Bounds on ground-state correlations in the extended Hubbard model on the chain at n = 1

Spin-½ electrons move on an infinite one-dimensional lattice. The bonds are j–(j+1). Each site has two bonds.

  H = Σ_bonds [−t T_ij + V q_i q_j] + Σ_sites (U/2) q_i²,

with T_ij = Σ_σ (c†_iσ c_jσ + h.c.) and q_i = n_i − 1. Here t = 1, V = −0.5 and U = 4. There is n = 1 electron per site, and e is the ground-state energy per site. What can be proved about ⟨q_0²⟩ and ⟨S_0·S_1⟩, with S_i the spin at i, and about other local means, in any ground state averaged over the translations and point symmetries of H?

Bounds and proved ranges are rounded outwards (lower ends down, upper ends up). Percentages and ratios come from the printed numbers.

Averaging also over spin rotations and the particle–hole symmetry changes none of the means bounded here. The state's expectation values (moments) have the given density, and obey four more kinds of constraint. Minimizing and maximizing a mean over all symmetric moments that do so is a semidefinite program, whose dual certifies the range.

Positivity: ⟨O†O⟩ ≥ 0 for every O on one bond, and for all linear combinations of the following. Operators are taken from windows: those of radius 0 to 9, counted in bonds, around the sites 0 1 2 3 4 5 hold 6, 8, 10, 12, …, 22 and 24 sites. The largest supplies c_i; b_i. That of radius 6 supplies S_i; {n_i, n_i²}; c_i c_i; c†_i c_j; c_i c_j; q_i c_j; S_i c_j; c†_i c_j c_j; S_i S_j. Here a pair i, j is a bond; b_iσ = (2n_i,−σ − 1)c_iσ. Adjoints and all spin components are included. Positivity is also imposed for all O on the sites 0 1 2 3. These involve 800 moments and give e ≥ −0.5520.

Energy: a ground state lies below every trial state. Uncorrelated sites, filled at random so as to minimize just the on-site terms, have energy 0. A Hartree–Fock state in a doubled cell (local spins up to 0.41, hardly any net spin) gives e ≤ −0.4246. Matrix-product states of bond dimension 16, 40 and 100 give e ≤ −0.5314, −0.5329 and −0.5330. So the moments' energy is held below −0.5330.

Stationarity: ⟨[H, O]⟩ = 0 for every number-conserving O. A search among O of low degree gave four independent equations with no new moments, raising the bound to −0.5518.

Stability: the state is a ground state of H − μN for some chemical potential μ, so ⟨O†[H − μN, O]⟩ ≥ 0. This is imposed for linear combinations of one-site operators from the window of radius 6. Particle–hole symmetry allows μ = 0, so they may add or remove particles. For Hermitian O it is the sum rule ⟨[O, [H, O]]⟩ ≥ 0:
  O = q_0 gives 2⟨T_01⟩ ≥ 0.

The table has the proved ranges as constraints are added, and then as some are weakened again.
constraints | ⟨q_0²⟩ | ⟨S_0·S_1⟩ | seconds
single bonds and energy | 0.022 to 0.578 | −0.734 to −0.129 | <0.1
positivity and energy | 0.126 to 0.251 | −0.373 to −0.285 | 7
+ stationarity | 0.162 to 0.225 | −0.352 to −0.295 | 7
+ stability | 0.162 to 0.225 | −0.352 to −0.295 | 8
all four, with the mean-field ceiling −0.4246 | 0.118 to 0.299 | −0.373 to −0.179 | 6
no energy ceiling | 0.000 to 0.299 | −0.373 to 0.250 | 7
no energy ceiling and no stability | 0.000 to 1.000 | −0.374 to 0.250 | 6
For ⟨q_0²⟩, stationarity narrows the range by 50%. With no ceiling it is 4.7 times as wide, and there stability cuts 70% of the range. For ⟨S_0·S_1⟩, stationarity narrows the range by 35%. With no ceiling it is 11 times as wide.

With all constraints, and P_ij = c†_i↑ c†_i↓ c_j↓ c_j↑ + h.c., the proved ranges are these, beside uncertified values.
mean | bonds apart | proved range | best trial state | mean field
⟨q_0²⟩ | 0 | 0.162 to 0.225 | 0.181 | 0.172
⟨T_01⟩ | 1 | 0.895 to 1.020 | 0.933 | 0.809
⟨T_03⟩ | 3 | −0.379 to −0.043 | −0.181 | −0.076
⟨S_0·S_1⟩ | 1 | −0.352 to −0.295 | −0.332 | −0.225
⟨S_0·S_2⟩ | 2 | 0.034 to 0.163 | 0.109 | 0.165
⟨S_0·S_3⟩ | 3 | −0.265 to 0.031 | −0.100 | −0.165
⟨S_0·S_4⟩ | 4 | −0.157 to 0.247 | 0.065 | 0.164
⟨q_0 q_1⟩ | 1 | −0.088 to −0.066 | −0.076 | −0.082
⟨q_0 q_2⟩ | 2 | −0.031 to 0.004 | −0.010 | −0.003
⟨q_0 q_3⟩ | 3 | −0.049 to 0.042 | −0.003 | −0.001
⟨q_0 q_4⟩ | 4 | −0.048 to 0.047 | −0.001 | −0.00007
⟨P_01⟩ | 1 | 0.073 to 0.088 | 0.078 | 0.082
⟨P_02⟩ | 2 | −0.025 to 0.004 | −0.008 | −0.003
⟨P_03⟩ | 3 | −0.039 to 0.049 | 0.003 | 0.001

The sign of the spin correlation is antiferromagnetic for ⟨S_0·S_1⟩, and ferromagnetic for ⟨S_0·S_2⟩, and left open for ⟨S_0·S_3⟩ and ⟨S_0·S_4⟩. The ranges exclude the mean-field value of ⟨T_01⟩, ⟨S_0·S_1⟩ and ⟨S_0·S_2⟩. The energy itself is known to 3.5% of the 0.5330 gained over the uncorrelated sites: −0.5518 ≤ e ≤ −0.5330.